A two-electron ZnSe quantum dot in a magnetic field

Two electrons move in a continuous plane with ħω₀ = 5 meV of parabolic confinement and a perpendicular field of 9 T. ZnSe is modelled by one band with m* = 0.16, dielectric constant 9 and |g*| = 1.1, taking 1 hartree = 27211.4 meV and μ_B = 0.057884 meV/T as exact. Is the ground state a singlet or a triplet?

Bounds on ε, on energies and on the fields at which levels change order are rounded outwards (lower ones down, upper ones up). Percentages come from the printed bounds.

In meV, ½ħω_c = 0.057884 × 9/0.16 = 3.25598, ħω = √(5² + 3.25598²) = 5.96669, and the effective hartree is 27211.4 × 0.16/9² = 53.7509. So the relative motion is p² + r²/4 + λ/r with λ = √(53.7509/5.96669) = 3.00142. If λ/r raises its lowest level of angular momentum m by ε, the energy is 5.96669(2 + m + ε) − 3.25598m, less 1.1 × 0.057884 × 9 = 0.57305 for the triplets of odd m. Only m ≥ 0 can win.

In the free state, Bazley gives ε ≥ min(λ/⟨r⟩, 2), and first order ε ≤ λ⟨r⟩/(2m + 1). The tangent 1/r ≥ 3/2a − r²/2a³ leaves an oscillator.
m | ⟨r⟩ | Bazley | a | tangent | first order
0 | √(π/2) | 2.000 | 2 | 2.2511 + 1(√0.2496 − 1), so 1.750 | 3.762
1 | (3/2)√(π/2) | 1.596 | 2.3 | 1.95745 + 2(√0.50663 − 1), so 1.381 | 1.881
2 | (15/8)√(π/2) | 1.277 | 2.7 | 1.6675 + 3(√0.6950 − 1), so 1.168 | 1.411

Now let f be that state times n powers of r. Rayleigh–Ritz gives upper bounds, and the inner projection λ/r ≥ λ|g⟩⟨g|r|g⟩⁻¹⟨g|, on the functions g = (free Hamiltonian − energy)f, gives lower ones.
m | at λ = 0 | simple bounds | n = 8
0 | 11.933 | [23.866, 34.381] | [25.77013, 25.77014]
1 | 14.071 | [23.593, 25.295] | [23.90047, 23.90048]
2 | 17.355 | [24.974, 25.774] | [25.24001, 25.24002]
The tangent at a = 3 puts m = 3 above 25.627 even with the Zeeman term, and rises by about 2.0 for each further m. So the ground state is the m = 1 triplet, with the m = 2 singlet 1.33953 to 1.33955 meV higher. Of the listed m, the simple bounds would leave m = 0, 1 and 2 open.

The first five m have these energies at other fields, where a higher m may lie lower.
B (T) | ħω | λ | m = 0 | m = 1 | m = 2 | m = 3 | m = 4
0 | √(25 + 0²) = 5.000 | 3.279 | [22.356, 22.357] | [23.907, 23.908] | [27.178, 27.179] | [31.146, 31.147] | [35.451, 35.452]
2.25 | √(25 + 0.8140²) = 5.066 | 3.257 | [22.592, 22.593] | [23.212, 23.213] | [25.864, 25.865] | [28.932, 28.933] | [32.626, 32.627]
4.5 | √(25 + 1.628²) = 5.258 | 3.197 | [23.278, 23.279] | [23.021, 23.022] | [25.151, 25.152] | [27.431, 27.432] | [30.632, 30.633]
13.5 | √(25 + 4.8840²) = 6.9895 | 2.773 | [29.284, 29.285] | [25.955, 25.956] | [26.763, 26.764] | [26.750, 26.751] | [28.875, 28.876]
18 | √(25 + 6.512²) = 8.210 | 2.559 | [33.374, 33.375] | [28.698, 28.699] | [29.148, 29.149] | [28.317, 28.318] | [30.242, 30.243]
27 | √(25 + 9.7679²) = 10.973 | 2.213 | [42.309, 42.310] | [35.176, 35.177] | [35.223, 35.224] | [33.074, 33.075] | [34.920, 34.921]

These selected pairs of levels provably change order:
m | n | between (T) | width/upper end | time
0 and 1 | 2 | 2.75 and 9.11 | 70% | 0.44 s
0 and 1 | 3 | 3.822 and 3.836 | 0.36% | 0.33 s
0 and 1 | 4 | 3.82749 and 3.82757 | 0.0021% | 0.26 s
0 and 1 | 6 | 3.82751 and 3.82752 | 0.00026% | 0.24 s
1 and 3 | 8 | 16.41917 and 16.41918 | 6.1×10⁻⁵% | 0.29 s
1 and 2 | 8 | 28.76009 and 28.76010 | 3.5×10⁻⁵% | 0.34 s